Classical Heisenberg spins on the bcc lattice, with J₁, J₃ and J₅

The infinite bcc lattice consists of the integer points (x, y, z) with all three coordinates even or all odd, with metric R² = x² + y² + z². Each site has a classical unit vector S in three dimensions, and H = Σ J Sᵢ·Sⱼ, counting each pair once, with couplings labelled by symmetry class.

class | R² | example | pairs per site
1 | 3 | (0,0,0) to (1,1,1) | 4
3 | 8 | (0,0,0) to (2,2,0) | 6
5 | 12 | (0,0,0) to (2,2,2) | 4

Bound the ground-state energy per site, E₀, for (J₁, J₃, J₅) = (6, −1, 1), (4, 1, 1), (3, 2, −1) and (−6, 5, 6).

Decimal bounds are rounded outwards (lower ones down, upper ones up). Gaps come from the printed bounds.

The Luttinger–Tisza method relaxes |S| = 1 on every site to ⟨|S|²⟩ = 1 on average. The energy is then a quadratic form in Fourier modes, so E₀ ≥ min λ(k), where λ is Λ = ½ Σ J e^(ik·r), summed over the separations r. Here k·r = ux + vy + wz.
Λ = 4J₁ cos u cos v cos w + 2J₃(cos 2u cos 2v + cos 2u cos 2w + cos 2v cos 2w) + 4J₅ cos 2u cos 2v cos 2w

Symmetric points of the zone give:
k₁ = (0°, 0°, 0°): 4J₁ + 6J₃ + 4J₅
k₂ = (180°, 0°, 0°): 6J₃ + 4J₅ − 4J₁
k₃ = (90°, 90°, 0°): 4J₅ − 2J₃
k₄ = (90°, 90°, 90°): 6J₃ − 4J₅

For (6, −1, 1), in terms of each class's mean C = ⟨Sᵢ·Sⱼ⟩, the energy per site is E = 24C₁ − 6C₃ + 4C₅ ≥ −34. A squared sum of the spins a, b, c, … of a cluster is never negative, and averaging it over the cluster's symmetry images constrains these means. Brackets give the classes of its pairs. Elaborate squares can do better than simple ones, but are listed only where they match the best bound from λ.
On the straight row a (0,0,0), b (1,1,1), c (2,2,2) [ab, bc in class 1; ac in 5], ⟨|a + 2b + c|²⟩ = 6 + 8C₁ + 2C₅, so L₁ = 3 + 4C₁ + C₅ ≥ 0. So E + 26 = 4L₁ + 8(1 + C₁) + 6(1 − C₃) ≥ 0.
In floating point, λ = 22, −26, 6, −10 at the symmetric points. The least found is −26, at k₂.
Collinear spins at azimuth k·r on the site at r, with k = (180°, 0°, 0°), all at polar angle 90° (as whenever none is given), have C = (−1, 1, 1) and E = −26. So E₀ = −26. Relative to the size of the upper bound, the gaps were 31% (bonds) and 0 (squares). The lower bound used only ⟨|S|²⟩ = 1, so it holds for every mode. The uniform mode has eigenvalue 22, so at magnetization M, E ≥ −26 + 48M², and a field h ≥ 96, which adds −hM, saturates the spins.

For (4, 1, 1), E = 16C₁ + 6C₃ + 4C₅ ≥ −26.
On the sites of L₁, L₂ = ⟨|a + b + c|²⟩ = 3 + 4C₁ + 2C₅ ≥ 0.
On the centred tetrahedron a (0,0,0), b (2,2,0), c (1,1,1), d (2,0,2), e (0,2,2) [ac, bc, cd, ce in 1; ab, ad, ae, bd, be, de in 3], ⟨|a + b + 2c + d + e|²⟩ = 8 + 16C₁ + 12C₃, so L₃ = 2 + 4C₁ + 3C₃ ≥ 0. So E + 10 = 2L₂ + 2L₃ ≥ 0.
Here λ = 26, −6, 2, 2 at the symmetric points. A numerical search suggests the line k = (q, 0, 0). Along it, with t = cos q, λ = 16t² + 16t − 6, which is least at t = −1/2, where it is −10. The least found is −10, at k = (120°, 0°, 0°).
Coplanar spins with k = (120°, 0°, 0°) have C = (−1/2, 0, −1/2) and E = −10. So E₀ = −10. The gaps were 160% (bonds) and 0 (squares).

For (3, 2, −1), E = 12C₁ + 12C₃ − 4C₅ ≥ −28.
On the sites of L₃, L₄ = ⟨|a + b + c + d + e|²⟩ = 5 + 8C₁ + 12C₃ ≥ 0. So E + 21/2 = 2L₃ + (1/2)L₄ + 4(1 − C₅) ≥ 0.
Here λ = 20, −4, −8, 16 at the symmetric points. The least found is −8, at k₃. A grid of N steps along each reciprocal period misses at most B(2π/N)²/8, where B sums bounds on Λ's second derivatives in those phases. With B = 90, the grids N = 8, 64, 8192 (refined only where needed, in interval arithmetic) each have the least λ = −8, and so prove E₀ ≥ −15.0, −8.11, −8.0001, in 0.2 s.
Collinear spins with k = (90°, 90°, 0°) have C = (0, −1/3, 1) and E = −8. So −8.0001 ≤ E₀ ≤ −8. The gaps were 250% (bonds), 31% (squares) and 0.0013% (Luttinger–Tisza, all from the grid and rounding).

For (−6, 5, 6), E = −24C₁ + 30C₃ + 24C₅ ≥ −78.
On the sites of L₁, L₅ = ⟨|a − b + c|²⟩ = 3 − 4C₁ + 2C₅ ≥ 0.
On the sites of L₃, L₆ = ⟨|a + b − c + d + e|²⟩ = 5 − 8C₁ + 12C₃ ≥ 0. So E + 75/2 = L₅ + (5/2)L₆ + 22(1 + C₅) ≥ 0.
Here λ = 30, 78, 14, 6 at the symmetric points. A numerical search suggests the line k = (q, 0, 0). Along it, with t = cos q, λ = 88t² − 24t − 34, which is least at t = 3/22, where it is −392/11. The least found is −392/11, at k = (82.2°, 0°, 0°). With B = 300, the grids N = 8, 64, 8192 have the least λ = −34, −35.5141, −35.63636, and so prove E₀ ≥ −57.2, −35.88, −35.6364.
Coplanar spins with k = (82.2°, 0°, 0°) have C = (0.135716, −0.308775, −0.963163) and E ≤ −35.6363. So −35.6364 ≤ E₀ ≤ −35.6363. The gaps were 119% (bonds), 5.2% (squares) and 0.00028% (Luttinger–Tisza, all from the grid and rounding).